A stack of six layers of electrons and holes

Fermions with the Coulomb interaction fill parallel planes, each with density 1/(πr_s²) and a neutralizing background in that plane, with no tunnelling. In Hartree units, we bound the ground-state energy per particle, ε, for d = 10, 15 and 40.

Layer | Height z | Charge | r_s | Flavours | Principal masses
1 | 0 | −1 | 15 | 1 | 1, 9
2 | d | 1 | 20 | 2 | 0.5, 1
3 | 3d | 1 | 20 | 2 | 1, 2
4 | 5d | 1 | 15 | 4 | 5, 25
5 | 6d | 1 | 15 | 2 | 5, 20
6 | 7d | 1 | 30 | 2 | 1, 2

Bounds on ε are rounded outwards (lower ones down, upper ones up). Gaps and the trial's gain come from the printed numbers.

A layer with ν flavours has kinetic energy at least t = 1/(ν m r_s²), and its Fermi sea has the exchange energy −8/(3π√ν r_s), with m the masses' geometric mean and exchange reduced by the ellipse. From above, each layer is independently a sea, a polarized sea or a crystal (a polarized determinant of Gaussians on a triangular lattice). Let x be its share of the particles.

Layer | Share x | t | Exchange | Best state | Kinetic | Potential
1 | 16/70 | 0.00148 | −0.0526 | crystal | 0.00584 | −0.06753
2 | 9/70 | 0.00177 | −0.0298 | crystal | 0.00649 | −0.04871
3 | 9/70 | 0.000884 | −0.0298 | crystal | 0.00444 | −0.05065
4 | 16/70 | 0.0000994 | −0.0272 | crystal | 0.00280 | −0.07110
5 | 16/70 | 0.000222 | −0.0388 | crystal | 0.00291 | −0.07110
6 | 4/70 | 0.000393 | −0.0199 | crystal | 0.00273 | −0.03470
So Σxt = 0.00078 and ε ≤ −0.0584.

From below (Onsager, Lieb–Narnhofer), smear each charge of layer i, and its background, over a ball of radius Rᵢ, and let zᵢⱼ be the layers' distances. By Newton's theorem that can only lower repulsion, and leaves attraction alone if Rᵢ + Rⱼ ≤ zᵢⱼ. The smeared energy is positive, once the self-energies 3x/(5R) are added. A sheet's potential is −2πn|z|, so unsmearing the backgrounds costs xᵢ⟨|zᵢⱼ + h − h′| − zᵢⱼ⟩/r_s,j² for each ordered pair of layers, h and h′ being heights in their balls. Within a layer that's 18xR/(35r_s²). For hollow shells 3/5 and 18/35 become 1/2 and 2/3.

d = 10 | 1 | 2 | 3 | 4 | 5 | 6
R | 5.6 | 4.4 | 19.3 | 12.9 | 12.8 | 16.5
R/r_s | 0.37 | 0.22 | 0.97 | 0.86 | 0.85 | 0.55
self-energy | 0.02449 | 0.01753 | 0.00400 | 0.01063 | 0.01071 | 0.00208
own background | 0.00293 | 0.00073 | 0.00319 | 0.00674 | 0.00669 | 0.00054
Opposite charges about touch for 1–2 (5.6 + 4.4 ≤ 10). The overlap 4–5 (12.9 + 12.8 > 10) costs 0.00167, 5–6 (12.8 + 16.5 > 10) costs 0.00068, 3–4 (19.3 + 12.9 > 20) costs 0.00014 and 4–6 (12.9 + 16.5 > 20) costs 0.00002. The remaining overlaps 2–3 and 3–5 together cost less than 0.00001. So ε ≥ 0.00078 − 0.06944 − 0.02082 − 0.00252, which certifies −0.0920.

d = 15 | 1 | 2 | 3 | 4 | 5 | 6
R | 8.2 | 6.8 | 21.5 | 14.5 | 14.1 | 19.7
R/r_s | 0.55 | 0.34 | 1.1 | 0.97 | 0.94 | 0.66
self-energy | 0.01672 | 0.01134 | 0.00359 | 0.00946 | 0.00973 | 0.00174
own background | 0.00428 | 0.00112 | 0.00355 | 0.00758 | 0.00737 | 0.00064
Opposite charges about touch for 1–2 (8.2 + 6.8 ≤ 15). The overlap 4–5 (14.5 + 14.1 > 15) costs 0.00060 and 5–6 (14.1 + 19.7 > 15) costs 0.00038. The remaining overlaps 3–4 and 4–6 together cost less than 0.00001. So ε ≥ 0.00078 − 0.05258 − 0.02454 − 0.00099, which certifies −0.0774.

d = 40 | 1 | 2 | 3 | 4 | 5 | 6
R | 16.2 | 21.6 | 21.6 | 16.2 | 16.2 | 31.8
R/r_s | 1.1 | 1.1 | 1.1 | 1.1 | 1.1 | 1.1
self-energy | 0.00847 | 0.00357 | 0.00357 | 0.00847 | 0.00847 | 0.00108
own background | 0.00846 | 0.00357 | 0.00357 | 0.00846 | 0.00846 | 0.00104
The overlap 5–6 costs less than 0.00001. So ε ≥ 0.00078 − 0.03363 − 0.03356 − 0.00001, which certifies −0.0665.

ε ≥ | d = 10 | d = 15 | d = 40
equal shells | −0.1118 (R = 5) | −0.0847 (R = 7.5) | −0.0700 (R = 14.1)
unequal shells | −0.0882 | −0.0761 | −0.0691
unequal balls | −0.0920 | −0.0774 | −0.0665
best gap/0.0592, the trial's gain over Σxt | 50% | 30% | 14%